(A + E)⊗e pseudo-Jahn–Teller model with anharmonicity: bounds on ⟨σz⟩

A level |s⟩ (σz = −1) and two degenerate levels |i⟩ (σz = +1) are mixed by two degenerate vibrations aᵢ. Their number of quanta, N = Σaᵢ†aᵢ, has no cut-off, and in units of one quantum
H = N + 0.5σz + 0.02N(N − 1) + 1.5Σᵢ(|s⟩⟨i| + |i⟩⟨s|)(aᵢ + aᵢ†).
Enclose ⟨σz⟩ in the lowest of the states that H connects to |s⟩ with no quanta.

Bounds are rounded outwards (lower ones down, upper ones up), and pivots are rounded down. Widths come from the printed numbers.

Rotations and reflections leave one state for each N: (Σaᵢ†²)ʲ on the starting state for N = 2j, and Σaᵢ†|i⟩⟨s| on that for N = 2j+1. Raising an |s⟩ state gives Σaᵢaᵢ† = N + 2 as the squared norm, and lowering it gives N. In this chain d(n) = ⟨n|H|n⟩ and β(n) = ⟨n−1|H|n⟩², counting sites from 0.
d(2j) = 2j − 0.5 + 0.02(2j)(2j−1) = 0.08j² + 1.96j − 0.5, β(2j) = 2.25(2j).
d(2j+1) = (2j+1) + 0.5 + 0.02(2j+1)(2j) = 0.08j² + 2.04j + 1.5, β(2j+1) = 2.25(2j+2).
Thus d = −0.5, 1.5, 1.54, 3.62, 3.74, 5.9, 6.1, 8.34, … and β = 0, 4.5, 4.5, 9, 9, 13.5, 13.5, 18, ….

The lowest state is a trial state for H + εσz, whose lowest level therefore obeys E(ε) ≤ E(0) + ε⟨σz⟩. So E(0) is needed from above, and E(±ε) from below. The state ψ = (193, −199, 200, −141, 96, −54, 29, −13, 6, −2) has Σψ² = 149913 and Σdψ² = −18624.5 + 59401.5 + 61600 + 71969.22 + 34467.84 + 17204.4 + 5130.1 + 1409.46 + 310.32 + 43.76 = 232912.1, and the links subtract 2(38407√4.5 + 39800√4.5 + 28200√9 + 13536√9 + 5184√13.5 + 1566√13.5 + 377√18 + 78√18 + 12√22.5) ≥ 635797, so ⟨H⟩ ≤ (232912.1 − 635797)/149913 ≤ −2.6874. Its own value of σz, (−37249 + 39601 − 40000 + 19881 − 9216 + 2916 − 841 + 169 − 36 + 4)/149913 ≈ −0.165, is no bound.

For ε = 0.05, d(2j) = 0.08j² + 1.96j − 0.55 and d(2j+1) = 0.08j² + 2.04j + 1.55. For any weight q > 0, a link can lower the energy by at most qψ(n)² + (β/q)ψ(n−1)², by a completed square. So H ≥ diag R, with R(n) = d(n) − q(n) − β(n+1)/q(n+1) and q(0) = 0. The weights q(2j) = 2j and q(2j+1) = 2j+2 give
R(2j) = 0.08j² + 1.96j − 0.55 − 2j − 2.25 = 0.08j² − 0.04j − 2.8,
R(2j+1) = 0.08j² + 2.04j + 1.55 − (2j+2) − 2.25 = 0.08j² + 0.04j − 2.7.
Beyond site 9, R(n) ≥ R(10) = −1 ≥ x = −2.6963, so there the pivots of H − x, eliminated inwards by p(n) = d(n) − x − β(n+1)/p(n+1), are at least q(n). From q(10) = 10, rounding down:
p(9): 13.6863 − 22.5/10 → 11.4363
p(8): 11.2663 − 22.5/11.4363 → 9.2988
p(7): 11.0863 − 18/9.2988 → 9.1505
p(6): 8.7463 − 18/9.1505 → 6.7791
p(5): 8.6463 − 13.5/6.7791 → 6.6548
p(4): 6.3863 − 13.5/6.6548 → 4.3576
p(3): 6.3663 − 9/4.3576 → 4.3009
p(2): 4.1863 − 9/4.3009 → 2.0937
p(1): 4.2463 − 4.5/2.0937 → 2.0969
p(0): 2.1463 − 4.5/2.0969 → 0.0002
All are positive, so E(0.05) ≥ −2.6963.

For ε = −0.05, d(2j) = 0.08j² + 1.96j − 0.45 and d(2j+1) = 0.08j² + 2.04j + 1.45. The same q gives R(2j) = 0.08j² − 0.04j − 2.7 and R(2j+1) = 0.08j² + 0.04j − 2.8. Beyond site 9, R(n) ≥ R(10) = −0.9 ≥ x = −2.6797, and from q(10) = 10:
p(9): 13.5697 − 22.5/10 → 11.3197
p(8): 11.3497 − 22.5/11.3197 → 9.362
p(7): 10.9697 − 18/9.362 → 9.047
p(6): 8.8297 − 18/9.047 → 6.84
p(5): 8.5297 − 13.5/6.84 → 6.556
p(4): 6.4697 − 13.5/6.556 → 4.4105
p(3): 6.2497 − 9/4.4105 → 4.2091
p(2): 4.2697 − 9/4.2091 → 2.1314
p(1): 4.1297 − 4.5/2.1314 → 2.0184
p(0): 2.2297 − 4.5/2.0184 → 0.0002
So E(−0.05) ≥ −2.6797.

Hence ⟨σz⟩ ≥ (−2.6963 + 2.6874)/0.05 = −0.178 and ⟨σz⟩ ≤ (−2.6874 + 2.6797)/0.05 = −0.154. With more digits in the energies:
last site kept | ε | lower | upper | width/range of σz
4 | ±0.1 | −1.13 | 0.76 | 0.95
4 | ±0.01 | −9.5 | 9.1 | 9.3
4 | ±0.001 | −93 | 93 | 93
9 | ±0.1 | −0.180 | −0.151 | 0.015
9 | ±0.01 | −0.175 | −0.156 | 0.0095
9 | ±0.001 | −0.25 | −0.08 | 0.085
15 | ±0.1 | −0.179 | −0.152 | 0.014
15 | ±0.01 | −0.1670 | −0.1643 | 0.0014
15 | ±0.001 | −0.16581 | −0.16554 | 1.4e-4

The curvature −E″(0) ≈ 0.26 adds about 0.26|ε| to the width at small ε, while errors in the energies are divided by |ε|. From the row with last site 15 and ε = ±0.001, −0.16581 ≤ ⟨σz⟩ ≤ −0.16554.